Closed-form bounds for a 16-site piece of the square lattice in the Hubbard model

The sites, with one orbital each, lie on a square grid:

     1   2   3
 4   5   6
 7   8   9  10  11
        12      13
        14  15  16

The 19 nearest-neighbour bonds are 1–2–3, 4–5–6, 7–8–9–10–11, 14–15–16, 1–5, 2–6, 4–7, 5–8, 6–9, 9–12, 11–13, 12–14 and 13–16. The Hamiltonian is H = −t Σ hᵢⱼ + U Σ nᵢ↑nᵢ↓, where hᵢⱼ = Σσ (c†ᵢσ cⱼσ + h.c.) hops along a bond. Here t = 1 and U = 6, so energies are in units of t.

We bracket E₀, the lowest energy of this finite lattice model with 16 electrons, from the bond graph and its spectrum. Working figures are rounded, while bounds come from interval arithmetic.

Bounds are rounded outwards (lower ones down, upper ones up), and working figures to the nearest. Gaps and percentages come from the printed bounds, and a percentage after “at least” is rounded down.

The graph is bipartite, with the nine sites 1, 3, 4, 6, 8, 10, 12, 13 and 15 on one sublattice and seven on the other, so by Lieb's theorem the ground state has spin 1. Its adjacency matrix A has two zero eigenvalues, and the others are ±x, where y = x² solves y⁷ − 19y⁶ + 134y⁵ − 455y⁴ + 782y³ − 630y² + 180y − 16 = 0. So x = 2.80901, 1.97151, 1.61084, 1.48012, 1.41421, 0.51153 and 0.41876. Dropping the repulsion gives E₀ ≥ −2Σx ≥ −20.432.

Langer and Mattis's bound splits H − 24 by spin, into two copies of Tσ + 1.5Σsᵢ(nᵢσ − ½), where Tσ is one spin's hopping and sᵢ = 2nᵢ,−σ − 1 = ±1 is conserved. With s the diagonal matrix of those signs, each is at least −½tr√(A² + 2.25 − 1.5(As + sA)). Changing sign on one sublattice reverses only the last term, so by concavity it can be dropped:
E₀ ≥ 24 − tr√(A² + 2.25) ≈ 24 − 2(3.1844 + 2.4773 + 2.2011 + 2.1073 + 2.0616 + 1.5848 + 1.5574) − 2×1.5 = −9.3478, and the certified bound is E₀ ≥ −9.348.

Counting closed walks avoids the eigenvalues. From tr A² = 38, Jensen's inequality gives E₀ ≥ 24 − 16√(19/8 + 2.25) ≥ −10.410. The graph has 19 bonds, 31 two-bond paths, 51 three-bond paths, 11 three-armed stars, three 4-cycles, 13 tailed 4-cycles and two 6-cycles, so tr A⁴ = 2×19 + 4×31 + 8×3 = 186 and tr A⁶ = 2×19 + 12×31 + 6×51 + 12×11 + 48×3 + 12×13 + 12×2 = 1172. The Gauss rule with these moments of y = x² has nodes at the roots of 383y² − 2921y + 2485, 0.9755 and 6.6511, with weights 12.0547 and 3.9453. It can only overestimate √(y + 2.25), whose fourth derivative is negative, so E₀ ≥ −9.421, which recovers 93% of the 1.062 that Jensen lost.

For upper bounds, let the two spins fill the negative levels of −A with opposite staggered potentials ±Δ. At Δ = 2.7, with ω = √(x² + Δ²), each eigenvalue ±x contributes −x²/ω to the hopping energy and Δ/ω to the total staggered moment.

x | eigenvalues | ω | x²/ω | Δ/ω
2.80901 | 2 | 3.89622 | 2.02518 | 0.69298
1.97151 | 2 | 3.34318 | 1.16262 | 0.80761
1.61084 | 2 | 3.14401 | 0.82532 | 0.85878
1.48012 | 2 | 3.07908 | 0.71150 | 0.87689
1.41421 | 2 | 3.04795 | 0.65618 | 0.88584
0.51153 | 2 | 2.74803 | 0.09522 | 0.98252
0.41876 | 2 | 2.73228 | 0.06418 | 0.98819
0.00000 | 2 | 2.70000 | 0.00000 | 1.00000

The hopping energy is −11.08040, and the moment per site is m = 0.886601. Each site's double occupancy is (1 − mᵢ²)/4, and uneven moments only lower the total, so this spin-density wave's repulsion is at most 24(1 − m²) ≈ 5.13453, and E₀ ≤ −5.945. A self-consistent unrestricted determinant reaches −5.969, with |n↑ − n↓| = 0.95 (3), 0.90 (1, 4, 7, 10, 12), 0.89 (11, 13, 14, 15, 16), 0.86 (6, 8), 0.85 (2), 0.82 (5) and 0.81 (9) on the sites in brackets.

A product of singlets puts the two-electron ground state on 2–6, 4–7, 5–8, 9–12, 10–11, 13–16 and 14–15 (3 − √13 = −0.60555 each), and leaves one electron on each of sites 1 and 3. The other 12 bonds average to zero, so E₀ ≤ −4.238.

With the unrestricted determinant, −9.348 ≤ E₀ ≤ −5.969, a gap of 57% of that state's binding energy from separate sites. A matrix-product state of bond dimension 200 reaches −7.274, so at least 38% of that gap is on the upper side. Redoing the closed-form constructions at other U gives:

U | E₀ ≥ | ≤ spin-density wave | ≤ product of singlets | gap to the best of these
0.5 | −18.794 | −18.471 | −12.358 | 1.7%
1 | −17.364 | −16.544 | −10.930 | 5.0%
2 | −15.008 | −13.010 | −8.652 | 15%
4 | −11.629 | −8.350 | −5.798 | 39%
8 | −7.741 | −4.577 | −3.304 | 69%
16 | −4.444 | −2.352 | −1.723 | 89%